Anticommuting sets for an Ising model with transverse fields on some sites on two triangles that share a side

Each site has a spin ½ with Pauli matrices X, Y, Z, and a string is a product of these. Enclose the lowest eigenvalue E₀ of
  (a) H = Z₁Z₂ + Z₁Z₃ + Z₂Z₃ + Z₂Z₄ + Z₃Z₄ − X₁ − 3X₂ − X₃
  (b) H = −Z₁Z₂ − Z₁Z₃ − Z₂Z₃ − Z₂Z₄ − Z₃Z₄ − 2X₁ − 2X₂
  (c) H = −Z₁Z₂ − Z₁Z₃ − 3Z₂Z₃ − Z₂Z₄ − Z₃Z₄ − 4X₂ − 2X₃

Bounds are rounded outwards (lower ones down, upper ones up). Percentages come from the rounded numbers as printed.

(a) Giving each term its own lowest eigenvalue, E₀ ≥ −10. These terms anticommute:
  Z₁Z₂ with X₁, X₂
  Z₁Z₃ with X₁, X₃
  Z₂Z₃ with X₂, X₃
  Z₂Z₄ with X₂
  Z₃Z₄ with X₃
A sum Σ aP of mutually anticommuting strings squares to Σ a², so it is at least −√(Σ a²). Splitting the terms into such groups,
  −X₁ + Z₁Z₂ ≥ −√(1 + 1) = −√2
  −3X₂ + Z₂Z₃ ≥ −√(9 + 1) = −√10
  −X₃ + Z₁Z₃ ≥ −√(1 + 1) = −√2
  Z₂Z₄ + Z₃Z₄ ≥ −2 (term by term)
and E₀ ≥ −2 − 2√2 − √10 ≥ −7.9908.

Putting a = ⟨P⟩ gives Σ⟨P⟩² ≤ 1 on any such set. These inequalities can be added with weights, even where the sets overlap. The weighted sets
  1 × {Z₁Z₂, X₂}
  1 × {Z₁Z₃, X₁}
  1 × {Z₂Z₃, X₂}
  1 × {Z₂Z₄, X₂}
  1 × {Z₃Z₄, X₃}
add up to ⟨Z₁Z₂⟩² + ⟨Z₁Z₃⟩² + ⟨Z₂Z₃⟩² + ⟨Z₂Z₄⟩² + ⟨Z₃Z₄⟩² + ⟨X₁⟩² + 3⟨X₂⟩² + ⟨X₃⟩² ≤ 5. By Cauchy–Schwarz, with each squared coupling divided by its coefficient in that sum,
  ⟨H⟩² ≤ 5·(1 + 1 + 1 + 1 + 1 + 1 + 9/3 + 1) = 50,
so E₀ ≥ −5√2 ≥ −7.0711.

For an upper bound, take these blocks side by side (unnormalized, with Z = 1 on ↑):
  |↑↑↑⟩ + 4|↑↑↓⟩ + 2|↑↓↑⟩ + 5|↑↓↓⟩ + |↓↑↑⟩ + 2|↓↑↓⟩ + |↓↓↑⟩ + 2|↓↓↓⟩ on sites 1, 2 and 3, with ⟨X₁⟩ = 3/4, ⟨X₂⟩ = 27/28, ⟨Z₂⟩ = ⟨Z₁Z₂⟩ = −3/14, ⟨X₃⟩ = 9/14, ⟨Z₃⟩ = −3/4, ⟨Z₁Z₃⟩ = −15/28, ⟨Z₂Z₃⟩ = 3/28
  |↑⟩ on site 4, with ⟨Z₄⟩ = 1
A term's mean is the product of its parts' means in the blocks. This gives ⟨H⟩ = −3/14 − 15/28 + 3/28 − 3/14 − 3/4 − 3/4 − 3·(27/28) − 9/14 = −165/28 ≤ −5.8928.

Hence −7.0711 ≤ E₀ ≤ −5.8928, a gap of 20% of the trial energy's depth below the spectrum's mean (at 0). Numerically (uncertified) E₀ ≈ −5.9261, so the lower bound has 97% of the slack.

(b) Term by term, E₀ ≥ −9. These terms anticommute:
  Z₁Z₂ with X₁, X₂
  Z₁Z₃ with X₁
  Z₂Z₃ with X₂
  Z₂Z₄ with X₂
Grouping the terms,
  −2X₁ − Z₁Z₂ ≥ −√(4 + 1) = −√5
  −2X₂ − Z₂Z₃ ≥ −√(4 + 1) = −√5
  −Z₁Z₃ − Z₂Z₄ − Z₃Z₄ ≥ −3 (term by term)
and E₀ ≥ −3 − 2√5 ≥ −7.4722.

The weighted sets
  3 × {Z₁Z₂, X₁}
  3 × {Z₁Z₃, X₁}
  3 × {Z₂Z₃, X₂}
  3 × {Z₂Z₄, X₂}
  2 × {Z₃Z₄}
add up to 3⟨Z₁Z₂⟩² + 3⟨Z₁Z₃⟩² + 3⟨Z₂Z₃⟩² + 3⟨Z₂Z₄⟩² + 2⟨Z₃Z₄⟩² + 6⟨X₁⟩² + 6⟨X₂⟩² ≤ 14. By Cauchy–Schwarz,
  ⟨H⟩² ≤ 14·(1/3 + 1/3 + 1/3 + 1/3 + 1/2 + 4/6 + 4/6) = 133/3,
so E₀ ≥ −6.6584.

For an upper bound, take these blocks side by side:
  7|↑↑⟩ + 2|↑↓⟩ + 3|↓↑⟩ + |↓↓⟩ on sites 1 and 2, with ⟨X₁⟩ = 46/63, ⟨Z₁⟩ = 43/63, ⟨X₂⟩ = 34/63, ⟨Z₂⟩ = 53/63, ⟨Z₁Z₂⟩ = 37/63
  |↑↑⟩ on sites 3 and 4, with ⟨Z₃⟩ = ⟨Z₄⟩ = ⟨Z₃Z₄⟩ = 1
This gives ⟨H⟩ = −37/63 − 43/63 − 53/63 − 53/63 − 1 − 2·(46/63) − 2·(34/63) = −409/63 ≤ −6.4920.

Hence −6.6584 ≤ E₀ ≤ −6.4920, a gap of 2.6% of the trial energy's depth below the spectrum's mean (at 0). Numerically E₀ ≈ −6.5115, so the lower bound has 88% of the slack.

(c) Term by term, E₀ ≥ −13. These terms anticommute:
  Z₁Z₂ with X₂
  Z₁Z₃ with X₃
  Z₂Z₃ with X₂, X₃
  Z₂Z₄ with X₂
  Z₃Z₄ with X₃
Grouping the terms,
  −4X₂ − 3Z₂Z₃ ≥ −√(16 + 9) = −5
  −2X₃ − Z₁Z₃ ≥ −√(4 + 1) = −√5
  −Z₁Z₂ − Z₂Z₄ − Z₃Z₄ ≥ −3 (term by term)
and E₀ ≥ −8 − √5 ≥ −10.2361.

The weighted sets
  2 × {Z₁Z₂, X₂}
  2 × {Z₁Z₃, X₃}
  5 × {Z₂Z₃, X₂}
  1 × {Z₂Z₃, X₃}
  2 × {Z₂Z₄, X₂}
  2 × {Z₃Z₄, X₃}
add up to 2⟨Z₁Z₂⟩² + 2⟨Z₁Z₃⟩² + 6⟨Z₂Z₃⟩² + 2⟨Z₂Z₄⟩² + 2⟨Z₃Z₄⟩² + 9⟨X₂⟩² + 5⟨X₃⟩² ≤ 14. By Cauchy–Schwarz,
  ⟨H⟩² ≤ 14·(1/2 + 1/2 + 9/6 + 1/2 + 1/2 + 16/9 + 4/5) = 3829/45,
so E₀ ≥ −9.2244.

For an upper bound, take these blocks side by side:
  5|↑↑↑⟩ + |↑↑↓⟩ + 2|↑↓↑⟩ + |↑↓↓⟩ on sites 1, 2 and 3, with ⟨X₂⟩ = 22/31, ⟨Z₂⟩ = ⟨Z₁Z₂⟩ = ⟨Z₂Z₃⟩ = 21/31, ⟨X₃⟩ = 14/31, ⟨Z₃⟩ = ⟨Z₁Z₃⟩ = 27/31
  |↑⟩ on site 4, with ⟨Z₄⟩ = 1
This gives ⟨H⟩ = −21/31 − 27/31 − 3·(21/31) − 21/31 − 27/31 − 4·(22/31) − 2·(14/31) = −275/31 ≤ −8.8709.

Hence −9.2244 ≤ E₀ ≤ −8.8709, a gap of 4.0% of the trial energy's depth below the spectrum's mean (at 0). Numerically E₀ ≈ −8.9005, so the lower bound has 92% of the slack.